Casimir bounds for Fe₆ as a sulfide-bridged prismane

All 6 sites are Fe³⁺ (s = 5/2). H = Σ J Sᵢ·Sⱼ over 12 bonds (model values, cm⁻¹):
J = 400 on 1–2, 1–6, 2–3, 3–4, 4–5, 5–6
J = 200 on 1–3, 1–5, 2–4, 2–6, 3–5, 4–6
Bound E₀, the lowest of its 46,656 energies, by splitting H into solvable pieces.

Bounds are rounded outwards (lower ones down, upper ones up). Gaps, the slack and its shares come from the printed numbers.

If H is a sum of pieces, E₀ is at least the sum of their lowest eigenvalues. S(A) sums the spins on the sites A, so S(A)² = Σ s(s+1) + 2Σ Sᵢ·Sⱼ. Two such spins of sizes a and b, coupled to c (written a ⊗ b → c), have S(A)·S(B) = [c(c+1) − a(a+1) − b(b+1)]/2. Images are under the 12 symmetries generated by (2 6)(3 5) and (1 2)(3 6)(4 5).

Minimizing each bond, E₀ ≥ −6×400×(5/2)×(5/2 + 1) − 6×200×(5/2)×(5/2 + 1) = −31500. That would need S₁·S(2,3,5,6) = −4×8.75 = −35, below its minimum −27.5.

A star is a site with some of its neighbours. A linear program shares the couplings among stars:
  100 S₁·S(2,3,6) ≥ −100×(5/2)×(15/2 + 1) = −2125 [12 images]
Pairs in several pieces get their full J: 4×100 = 400 on 1–2; 2×100 = 200 on 1–3 (and pairs equivalent by symmetry). So E₀ ≥ −12×2125 = −25500. No weights do better: ⟨Sᵢ·Sⱼ⟩ = −7.5 on 1–2, 1–6, 2–3, 3–4, 4–5, 5–6; −6.25 on 1–3, 1–5, 2–4, 2–6, 3–5, 4–6 obeys all such inequalities at this energy. But it makes S(1,2,3)² = 26.25 + 2×(−2×7.5 − 6.25) = −16.25, below its minimum 0.75.

Adding triangles:
  100 S(1,2,3)² ≥ 100×(1/2)×(3/2) = 75; likewise S(1,2,6)², S(1,5,6)², S(2,3,4)², S(3,4,5)² and S(4,5,6)²
Pairs in several pieces get their full J: 2×200 = 400 on 1–2 (and pairs equivalent by symmetry). Subtract the squares' s(s+1) terms, 1800×8.75 = 15750. So E₀ ≥ 6×75 − 15750 = −15300. Bicliques such as S(1,4)·S(2,3,5,6) gain nothing.

S(A)², S(B)² and S(A)·S(B) commute, so mixed pieces are solvable too, bonded or not:
  100 S(1,2)·S(3,6) + 100 S(1,2)² is least at 3 ⊗ 5 → 2: 100×(−18) + 100×12 = −600 [6 images]
Pairs in several pieces get their full J: 200 + 2×100 = 400 on 1–2; 2×100 = 200 on 1–3 (and pairs equivalent by symmetry). Subtract the squares' s(s+1) terms, 1200×8.75 = 10500. So E₀ ≥ −6×600 − 10500 = −14100.

Any state's mean energy bounds E₀ from above. A collinear state with 2, 5 down frustrates 1–3, 1–6, 3–4, 4–6 and gives −4×2500 − 4×1250 + 2×1250 + 2×2500 = −7500. In a coupled state Sᵢ acts as gᵢS(A) (projection theorem), with g = 1 at first. Joining A to B adds the energy K times the product S(A)·S(B), where K = Σ J gᵢgⱼ over the bonds between them:
  Align S(1,4) to 5: g = 1/2.
  Align S(2,5) to 5: g = 1/2.
  Align S(3,6) to 5: g = 1/2.
  S(1,4) with S(3,6), 5 ⊗ 5 → 5: product (30 − 30 − 30)/2 = −15, K = 2×200×(1/2)×(1/2) + 2×400×(1/2)×(1/2) = 300, energy −4500; g scales by 1/2 and 1/2.
  S(1,3,4,6) with S(2,5), 5 ⊗ 5 → 0: product (0 − 30 − 30)/2 = −30, K = 4×400×(1/4)×(1/2) + 4×200×(1/4)×(1/2) = 300, energy −9000.
So E₀ ≤ −4500 − 9000 = −13500, with S = 0.

method | certified E₀ | relative gap to −13683
12 bonds | ≥ −31500 | 130%
+ 66 stars | ≥ −25500 | 86%
+ 8 triangles | ≥ −15300 | 12%
+ 30 bicliques | ≥ −15300 | 12%
6 pieces as above | ≥ −14100 | 3.0%
SDP, ⟨O†O⟩ ≥ 0 for O linear in the spins (3 moments, <0.1 s) | ≥ −15751 | 15%
SDP, O quadratic (20 moments, <0.1 s) | ≥ −13786 | 0.75%
collinear | ≤ −7500 | 45%
coupled | ≤ −13500 | 1.3%
diagonalization (blocks ≤ 609, 0.3 s) | −13684 to −13683 | 0

Uncertified ⟨Sᵢ·Sⱼ⟩, averaged over images, in the ground state (coupled state in brackets): −4.05 (−3.75) on 1–2, −3.30 (−3.75) on 1–3. The last split's slack, −13683 + 14100 = 417, divides among its pieces by how far their means in that state (from unrounded correlations) exceed their minima:
piece | mean | minimum | share with images
100 S(1,2)·S(3,6) + 100 S(1,2)² | −530.6 | −600 | 100%

Diagonalization finds S = 0 for the ground state. It puts other total spins, led by 1, above −13385, so at least 298 cm⁻¹ higher.